Closed-walk bounds for the Γ-matrix Kitaev model on a 1/4-depleted simple cubic lattice, K = (3, 3, 2, 2)

Spins 3/2, each with five anticommuting Hermitian matrices Γ that square to 1, sit on an infinite simple cubic lattice with 1/4 of its sites removed. Its 3D cell has six sites (A1, A2, B1, B2, C1, C2), and B2(1,0,1) is B2 shifted by (1,0,1) cells. Each cell's twelve bonds form four symmetry classes:
class 1, K₁ = 3: A1–B1, A1–B2(1,0,1), A2–B1, A2–B2(0,−1,1) (making chains)
class 2, K₂ = 3: B1–C1, B1–C2, B2–C1, B2–C2 (making squares)
class 3, K₃ = 2: A1–A2(1,0,0), A1–A2(0,1,0) (making chains)
class 4, K₄ = 2: C1–C2(−1,0,0), C1–C2(0,−1,0) (making chains)
A site uses a different Γ for each of its bonds in H = Σ K ΓᵢΓⱼ. Bound the ground-state energy per site, e, without assuming a flux sector.

Bounds are rounded outwards (lower ones down, upper ones up), and any percentage after “over” down. Gaps come from the printed bounds.

Kitaev's mapping turns H into free Majorana fermions with conserved bond signs uᵢⱼ = −uⱼᵢ = ±1. For the best signs, e = −⟨|ε|⟩/2, averaged over the eigenvalues ε of Mᵢⱼ = iKuᵢⱼ. Row sums show |ε| ≤ 12. The moments μₙ = ⟨εⁿ⟩ count closed walks, and odd loops cancel against their reverses. Let w₁, w₂, w₃ be the mean product of iu around these loops, from −1 (π flux) to 1:
w₁: B1–C1–B2–C2, one square a cell
w₂: A1–B1–C2–C1(1,0,0)–B1(1,0,0)–A2(1,0,0), four hexagons a cell
w₃: A1–A2(1,0,0)–B1(1,0,0)–A1(1,0,0)–A2(1,1,0)–B2(1,0,1), two hexagons a cell
With ΣK² = 26 at A1, 36 at B1 and 26 at C1,
  μ₂ = 88/3
  μ₄ = 1528 + 108w₁
  μ₆ = 279904/3 + 14256w₁ + 2592w₂ + 1296w₃
  μ₈ = 18527420/3 + 1435536w₁ + 456192w₂ + 228096w₃ + 172800v
where −1 ≤ v ≤ 1 averages the 30 further loops a cell that 8 steps can trace.

Cauchy–Schwarz gives e ≥ −√μ₂/2 ≥ −2.7081. An even polynomial that touches t = |ε| from above at 4 and 8 uses more:
  180224 + 19200t² − 192t⁴ + t⁶ − 110592t = (t − 4)²(t − 8)²(176 + 24t + t²) ≥ 0.
Averaging gives 110592⟨|ε|⟩ ≤ 1630048/3 − 6480w₁ + 2592w₂ + 1296w₃, which is at most 1661152/3, at w₁ = −1, w₂ = 1 and w₃ = 1. So e ≥ −51911/20736 > −2.5035.

For a trial sector, take u = 1 along each bond as listed, but −1 on B1–C2, C1–C2(−1,0,0), A1(0,1,0)–B2(1,1,1), B1(0,1,0)–C2(0,1,0) and A1(0,1,0)–A2(1,1,0), repeated by (1,1,0), (1,−1,0) and (0,0,1). Then w₁ = −1, w₂ = 1 and w₃ = 0, and this sector has μ₄ = 1420 and μ₆ = 244912/3. Hölder's inequality gives e ≤ −√(μ₂³/μ₄)/2 ≤ −2.1079, and polynomials under |ε| of degree 8, 12 and 32 give −2.3032, −2.3612 and −2.4055. An uncertified band sum is −2.4140.

Any even polynomial above |ε| on [0, 12] bounds e from below once every loop is given its worst flux. A linear program picks one of each degree, and Sturm's theorem checks it. The last two columns describe the uncertified optimum, and like the gap they use the loop relations.
degree | loop types | e ≥ | with loop relations | relative gap to −2.4055 | touches at t | w₁, w₂, w₃
2 | 0 | −2.7081 | −2.7081 | 13% | 5.4 | –
4 | 1 | −2.6166 | −2.6166 | 8.8% | 4.9, 12.0 | −1
6 | 3 | −2.4987 | −2.4987 | 3.9% | 3.5, 7.9 | −1, 1, 1
8 | 10 | −2.4909 | −2.4808 | 3.1% | 3.2, 7.5, 12.0 | −1, 1, 1
10 | 32 | −2.4815 | −2.4466 | 1.7% | 2.3, 6.0, 8.4 | −1, 1, 0.04
12 | 142 | −2.4815 | −2.4431 | 1.6% | 2.2, 5.8, 8.3, 12.0 | −1, 1, 0
The 3184 loop relations at degree 12 are among the linear inequalities that follow when two loops' signs fix that of a third.

The best lower bound is the table's entry for degree 12 with loop relations, from a separate polynomial that isn't printed. So −2.4431 ≤ e ≤ −2.4055. At degree 12 with the loop relations, w₁ ≥ 0.15 would force e ≥ −2.4051, so over 42% of those squares have π flux. The 0.0376 between the bounds is too wide for this energy argument to fix the sign of w₁, w₂ or w₃.